Charge transfer with four strictly correlated electrons on 8 sites of a honeycomb lattice

A finite lattice model has four electrons, at most one per site. Along two unit vectors at 60°, the sites are A (2,0), B (2,1), C (3,1), D (0,2), E (1,2), F (3,2), G (1,3), H (2,4):

    A
     B C
  D E   F
     G
        H

The Coulomb pair energy 36/r is rounded to w = 36, 21, 18, 14, 12, 10, 9 at squared distances r² = 1, 3, 4, 7, 9, 12, 16. For 0 ≤ x ≤ 0.5 the mean occupations are ρ = A 0.5, B 1 − x, C 1 − x, D 0.2 + x, E 0.5 − x, F 0.45, G 0.25 + x, H 0.1 + x. A plan is a mixture of configurations (lists of occupied sites) with these means, and V(x) is the least mean repulsion of any plan.

The pair energies are
   B  C  D  E  F  G  H
A 36 21 18 21 14 14  9
B    36 21 36 21 21 12
C       14 21 36 18 14
D          36 12 21 10
E             18 36 14
F                21 21
G                   21

Lower bounds. For a potential u on the sites, let c be the least of repulsion minus summed u over the 70 configurations. Averaging over a plan gives V(x) ≥ c + Σ u_i ρ_i(x), a line of slope u_D + u_G + u_H − u_B − u_C − u_E. Each u below is optimal at the stated x, and a configuration that attains c is in brackets.
1. At x = 0, u = (38, 75, 60, 15, 43, 35, 18, 0) has c = 171 − 216 = −45 (ABCE) and Σuρ = 198.75 − 145x, so V ≥ 153.75 − 145x.
2. At x = 0.5, u = (16, 37, 21, 9, 23, 11, 20, 0) has c = 113 − 73 = 40 (ABGH) and Σuρ = 89.25 − 52x, so V ≥ 129.25 − 52x.
3. Lines 1 and 2 cross at x ≈ 0.26, where u = (19, 48, 45, 9, 31, 31, 24, 0) has c = 127 − 122 = 5 (ABFG) and Σuρ = 139.75 − 91x, so V ≥ 144.75 − 91x.
4. Lines 1 and 3 cross at x ≈ 0.17, where u = (32, 67, 52, 17, 43, 33, 24, 0) has c = 146 − 175 = −29 (ABCG) and Σuρ = 180.75 − 121x, so V ≥ 151.75 − 121x.
5. Lines 2 and 3 cross at x ≈ 0.40, where u = (19, 40, 37, 9, 23, 27, 20, 0) has c = 127 − 106 = 21 (ABFG) and Σuρ = 116.95 − 71x, so V ≥ 137.95 − 71x.
6. Lines 1 and 4 cross at x ≈ 0.08, where u = (38, 75, 60, 23, 51, 35, 26, 0) has c = 171 − 224 = −53 (ABCE) and Σuρ = 206.35 − 137x, so V ≥ 153.35 − 137x.
7. Lines 3 and 4 cross at x ≈ 0.23, where u = (24, 57, 50, 9, 35, 31, 24, 0) has c = 146 − 155 = −9 (ABCG) and Σuρ = 158.25 − 109x, so V ≥ 149.25 − 109x.
8. Lines 3 and 5 cross at x = 0.34, where u = (19, 44, 41, 9, 27, 27, 24, 0) has c = 127 − 114 = 13 (ABFG) and Σuρ = 127.95 − 79x, so V ≥ 140.95 − 79x.
9. Lines 2 and 5 cross at x ≈ 0.46, where u = (19, 40, 24, 9, 23, 14, 20, 0) has c = 127 − 93 = 34 (ABFG) and Σuρ = 98.1 − 58x, so V ≥ 132.1 − 58x.
10. Lines 4 and 7 cross at x ≈ 0.21, where u = (26, 61, 52, 11, 37, 33, 24, 0) has c = 146 − 163 = −17 (ABCG) and Σuρ = 167.55 − 115x, so V ≥ 150.55 − 115x.
11. Lines 3 and 8 cross at x ≈ 0.32, where u = (23, 48, 45, 13, 31, 31, 24, 0) has c = 127 − 126 = 1 (ABFG) and Σuρ = 142.55 − 87x, so V ≥ 143.55 − 87x.

Upper bounds. At both ends, and wherever the highest line changes, a plan attains it:
x = 0: 0.25 ABCG + 0.25 BCEF + 0.2 ABCE + 0.2 BCDF + 0.05 ABCH + 0.05 BCEH costs 0.25·146 + 0.25·168 + 0.2·171 + 0.2·140 + 0.05·128 + 0.05·133 = 153.75.
Lines 1 and 6, x = 0.4/8 = 0.05: 0.3 ABCG + 0.25 BCDF + 0.15 BCEH + 0.1 ABCE + 0.1 BCEF + 0.05 ABEF + 0.05 ACEF costs 0.3·146 + 0.25·140 + 0.15·133 + 0.1·171 + 0.1·168 + 0.05·146 + 0.05·131 = 146.5.
Lines 6 and 4, x = 1.6/16 = 0.1: 0.3 ABCG + 0.25 BCDF + 0.2 BCEH + 0.1 ABEF + 0.1 ACEF + 0.05 BCDG costs 0.3·146 + 0.25·140 + 0.2·133 + 0.1·146 + 0.1·131 + 0.05·131 = 139.65.
Lines 4 and 10, x = 1.2/6 = 0.2: 0.2 ABFG + 0.2 ACEF + 0.2 BCDH + 0.15 BCDG + 0.1 ABCG + 0.1 BCEH + 0.05 BCDF costs 0.2·127 + 0.2·131 + 0.2·107 + 0.15·131 + 0.1·146 + 0.1·133 + 0.05·140 = 127.55.
Lines 10 and 7, x = 1.3/6 = 13/60: 0.25 BCDH + 13/60 ABFG + 13/60 ACEF + 1/6 BCDG + 1/15 ABCG + 1/15 BCEH + 1/60 BCFG costs 0.25·107 + (13/60)·127 + (13/60)·131 + (1/6)·131 + (1/15)·146 + (1/15)·133 + (1/60)·153 = 3769/30.
Lines 7 and 3, x = 4.5/18 = 0.25: 0.25 ABFG + 0.25 BCDH + 0.2 BCDG + 0.15 ACEF + 0.1 ACEH + 0.05 BCFG costs 0.25·127 + 0.25·107 + 0.2·131 + 0.15·131 + 0.1·100 + 0.05·153 = 122.
Lines 3 and 11, x = 1.2/4 = 0.3: 0.25 BCDH + 0.2 ABFG + 0.15 ACEH + 0.15 BCDG + 0.1 ACFG + 0.1 BDFG + 0.05 ACEF costs 0.25·107 + 0.2·127 + 0.15·100 + 0.15·131 + 0.1·124 + 0.1·117 + 0.05·131 = 117.45.
Lines 11 and 8, x = 2.6/8 = 0.325: 0.25 BCDH + 0.175 ABFG + 0.175 ACEH + 0.15 BDFG + 0.125 ACFG + 0.1 BCDG + 0.025 ACDG costs 0.25·107 + 0.175·127 + 0.175·100 + 0.15·117 + 0.125·124 + 0.1·131 + 0.025·106 = 115.275.
Lines 8 and 5, x = 3/8 = 0.375: 0.25 BCDH + 0.25 BDFG + 0.125 ABFG + 0.125 ACEH + 0.1 ACGH + 0.075 ACDG + 0.075 ACFG costs 0.25·107 + 0.25·117 + 0.125·127 + 0.125·100 + 0.1·97 + 0.075·106 + 0.075·124 = 111.325.
Lines 5 and 9, x = 5.85/13 = 0.45: 0.4 BDFG + 0.25 ACGH + 0.15 ACDH + 0.1 BCDH + 0.05 ABFG + 0.05 ACEH costs 0.4·117 + 0.25·97 + 0.15·86 + 0.1·107 + 0.05·127 + 0.05·100 = 106.
Lines 9 and 2, x = 2.85/6 = 0.475: 0.425 BDFG + 0.275 ACGH + 0.175 ACDH + 0.05 BCDH + 0.025 ABGH + 0.025 ACEH + 0.025 BDFH costs 0.425·117 + 0.275·97 + 0.175·86 + 0.05·107 + 0.025·113 + 0.025·100 + 0.025·97 = 104.55.
x = 0.5: 0.4 BDFG + 0.3 ACGH + 0.2 ACDH + 0.05 BDFH + 0.05 BDGH costs 0.4·117 + 0.3·97 + 0.2·86 + 0.05·97 + 0.05·106 = 103.25.
Mixing neighbouring plans attains it in between, so V is exact throughout. Its greatest sag below its end-to-end chord is 6.5, and relative to that the largest gap was 80% with 2 lines, 31% with 3, 18% with 4, 4.6% with 5 or 6, 4.3% with 7, 1.6% with 8 and 1.0% with 9 or 10.

At a kink two potentials are optimal, so their difference stops a combination of counts n from fluctuating:
x | slope | in every optimal plan
0.05 | −145 → −137 | n(DEG) = 1
0.1 | −137 → −121 | 4n(H) + 3n(FG) + n(AD) = 4, and also n(ADH) = 1
0.2 | −121 → −115 | n(CFGH) = 2
13/60 | −115 → −109 | n(GH) − n(B) = 0
0.25 | −109 → −91 | 9n(B) + 5n(AC) + 4n(E) = 14, and also n(BE) = 1
0.3 | −91 → −87 | n(AD) = 1
0.325 | −87 → −79 | n(GH) = 1
0.375 | −79 → −71 | n(ADFH) = 2
0.45 | −71 → −58 | n(CF) = 1
0.475 | −58 → −52 | n(DEGH) = 2
For any bias b between −109 and −91, V(x) − bx is least at x = 0.25.